Moment hierarchy for the mixed-spin (2, 1) Heisenberg model on the triangle-decorated tungsten carbide net, J = (1, 1)

Spins 2 (A sites) and 1 (B sites) sit on the infinite tungsten carbide net with an extra site joined to both ends of every bond. Its 3D cell has eight sites (A1, A2, B1 to B6), and A2(−1,0,0) is A2 shifted by (−1,0,0) cells. Each cell's 18 bonds form two symmetry classes:
class 1, J₁ = 1: A1–A2, A1–A2(−1,0,0), A1–A2(0,1,0), A1–A2(0,0,1), A1–A2(−1,0,1), A1–A2(0,1,1) (original bonds, making a connected net)
class 2, J₂ = 1: A1–B1, A1–B2, A1–B3, A1–B4, A1–B5(0,1,1), A1–B6(−1,0,0), A2–B1, A2–B2(0,0,−1), A2–B3(1,0,−1), A2–B4(0,−1,0), A2–B5, A2–B6 (making a connected net)
H = Σ J Sᵢ·Sⱼ counts each bond once, with ħ = 1. Bound the ground-state energy per site, e.

Bounds and proved ranges are rounded outwards (lower ends down, upper ends up), and a tiny safety margin can shift even round values. Gaps and percentages come from the printed numbers.

Let c₁, c₂ be the means of ⟨S·S⟩ over each class. Then e = 0.75 c₁ + 1.5 c₂. Squares give a first bound. Their four-spin terms cancel by S×S = iS, and an unbonded pair is given its extreme S·S.
Let S be A1's spin, and L₁ the sum over A2, A2(−1,0,0), A2(0,1,0), A2(0,0,1), A2(−1,0,1), A2(0,1,1) and L₂ the sum over B1, B2, B3, B4, B5(0,1,1), B6(−1,0,0). For U = −13S − 2L₁ + iS×L₁ and V = 26 + S·L₁,
  0 ≤ U†·U + V² = 1690 + 125S·L₁ + 10L₁².
On average S·L₁ = 6c₁ and L₁² ≤ 156, so 750c₁ ≥ −3250.
Let S be B1's spin, and L₂ the sum over A1, A2. For U = −2.4 S − L₂ + iS×L₂ and V = 2.4 + S·L₂,
  0 ≤ U†·U + V² = 17.28 + 11.4 S·L₂ + 3L₂².
On average S·L₂ = 2c₂ and L₂² = 12 + 2c₁, so 6c₁ + 22.8 c₂ ≥ −53.28.
Multiplying by 4737/10000000 and 5/76 and adding gives e ≥ −5.04479 + R, with the remainder R = −0.00002 c₁ (rounded away from zero). Since c₁ ≤ 4, R ≥ −0.00008. So e ≥ −5.0449.

Any state bounds e from above. These repeat a unit along the given cell vectors, perhaps with commuting or disjoint gates on top, so that interval arithmetic can evaluate them on the infinite lattice.
optimized unit | repeated by | e ≤
eight unentangled spins | (1,0,0) (0,1,0) (0,0,1) | −3.375 + 10⁻⁶
eight spins with 18 commuting gates exp(−iθSᶻSᶻ), one a bond, in local axes | (1,0,0) (0,1,0) (0,0,1) | −3.5684
one 8-site cluster | (1,0,0) (0,1,0) (0,0,1) | −3.4638
one 8-site cluster joined by one 2-site gate | (1,0,0) (0,1,0) (0,0,1) | −3.4831

The matrix ⟨P†Q⟩ over any list of operators is positive semidefinite in every state. A ground state averaged over symmetries keeps its energy, so entries can be equated under translations and 24 point operations, and many vanish or coincide by spin symmetries and time reversal. Optimizing over the remaining entries, or moments, is a semidefinite program, whose dual certificate is verified in interval arithmetic. Lists are centred on A1 and B1, with 1 included, and reach is the sum of an operator's sites' distances from the centre, in bonds. For example, with A1, A2, B1 as sites 0 to 2, the matrix's real part, summed over components, includes
P \ Q | S₀ | S₁ | S₂ | iS₀×S₁ | iS₀×S₂
S₀ | 6 | c₁ | c₂ | −c₁ | −c₂
S₁ | c₁ | 6 | c₂ | c₁ | 0
S₂ | c₂ | c₂ | 2 | 0 | c₂
iS₀×S₁ | −c₁ | c₁ | 0 | 36 − c₁ − ⟨(S₀·S₁)²⟩ | 6c₂ − Re⟨(S₀·S₁)(S₀·S₂)⟩
iS₀×S₂ | −c₂ | 0 | c₂ | 6c₂ − Re⟨(S₀·S₁)(S₀·S₂)⟩ | 12 − c₂ − ⟨(S₀·S₂)²⟩

rung | operators added (how many at each centre) | moments | e ≥ | relative gap to −3.5684 | uncertified c₁, c₂ | seconds
1 | Sᵢ to reach 1 (13+3) | 11 | −5.2501 | 47% | −5.00, −1.00 | <0.1
2 | Sᵢ to reach 2 (63+23) | 79 | −5.2501 | 47% | −5.00, −1.00 | <0.1
3 | Sᵢ·Sⱼ on bonds to reach 2 (18+3) | 101 | −5.2501 | 47% | −5.00, −1.00 | <0.1
4 | Sᵢ×Sⱼ on bonds to reach 2 (18+3) | 119 | −3.9688 | 11% | −3.50, −0.90 | 0.1
5 | rank-2 SᵢSⱼ on bonds to reach 2 (18+3) | 119 | −3.9688 | 11% | −3.50, −0.90 | 0.1
6 | products of spins two steps apart to reach 2 (330+60) | 1321 | −3.8395 | 7.6% | −3.53, −0.79 | 3
7 | Sᵢ to reach 3 (195+99); Sᵢ·Sⱼ on bonds to reach 4 (108+37); Sᵢ×Sⱼ on bonds to reach 4 (108+37); rank-2 SᵢSⱼ on bonds to reach 4 (108+37) | 3710 | −3.8037 | 6.6% | −3.47, −0.80 | 25
Rank 2 is the symmetric traceless part of the tensor product, and pairs two steps apart get all three products. Three-spin products live on connected triples, as Sᵢ(Sⱼ·Sₖ) and Sᵢ·(Sⱼ×Sₖ). The levels of a six-arm star require 6c₁ ≥ −26, but rungs 1, 2 and 3 have −30.00, −30.00 and −30.00. Rung 4 has −21.00. A * marks a valid bound from a solve that stopped short.

Starting from rung 6's −3.8395, each group of operators is either dropped or extended by one shell, and the extensions' gains were used to choose rung 7:
operators | e ≥ if dropped | next reach (how many) | moments | e ≥ if extended
Sᵢ | −4.8740 | 3 (195+99) | 1498 | −3.8097
Sᵢ·Sⱼ on bonds | −4.1625 | 3 (78+23) | 1792 | −3.8394
Sᵢ×Sⱼ on bonds | −4.1687 | 3 (78+23) | 2250 | −3.8387*
rank-2 SᵢSⱼ on bonds | −3.8395 | 3 (78+23) | 2702 | −3.8395
products of spins two steps apart | −3.9688 | not run | – | –
three-spin products | absent | 2 (264+4) | 1783 | −3.8179
Dropping Sᵢ costs most, 1.0345 or 382% of that rung's gap.

Rung 7 raises the −5.0449 worked out above to −3.8037, with a separate certificate that isn't printed. So −3.8037 ≤ e ≤ −3.5684, which is 0.1934 to 0.4287 below the unentangled state's −3.375. Minimizing and maximizing a mean under rung 6 and e ≤ −3.5684 bounds it too.
symmetry-averaged mean | rung 7, uncertified | best trial state | proved range
c₁ | −3.472 | −3.543 | −4.162 to −2.104
c₂ | −0.800 | −0.607 | −1.327 to −0.298
S·S on A1–B6 (2 steps) | 0.458 | not run | −0.919 to 1.315
S·S on A1–B1(0,0,1) (2 steps) | 0.354 | not run | −1.041 to 1.909
S·S on A1–B3(0,1,0) (3 steps) | −0.361 | not run | −1.479 to 1.430
S·S on A1–A2(1,1,0) (3 steps) | −2.413 | not run | −4.630 to 2.695

At other values of J₂, rung 6 and a state with commuting gates, its repeating unit and angles chosen afresh for each row, give these bounds, beside the rung's uncertified means:
J₂ | e ≥ | e ≤ | relative gap | c₁ | c₂ | S·S on A1–B6
0.25 | −3.2345 | −3.1536 | 2.6% | −4.19 | −0.25 | 0.14
0.5 | −3.3733 | −3.2339 | 4.3% | −4.02 | −0.48 | 0.31
0.75 | −3.5779 | −3.3713 | 6.1% | −3.86 | −0.61 | 0.36
1.25 | −4.1740 | −3.8275 | 9.1% | −3.09 | −0.99 | 0.41
1.5 | −4.5815 | −4.1505 | 10% | −2.55 | −1.19 | 0.45
2 | −5.6223 | −4.9926 | 13% | −1.16 | −1.58 | 0.58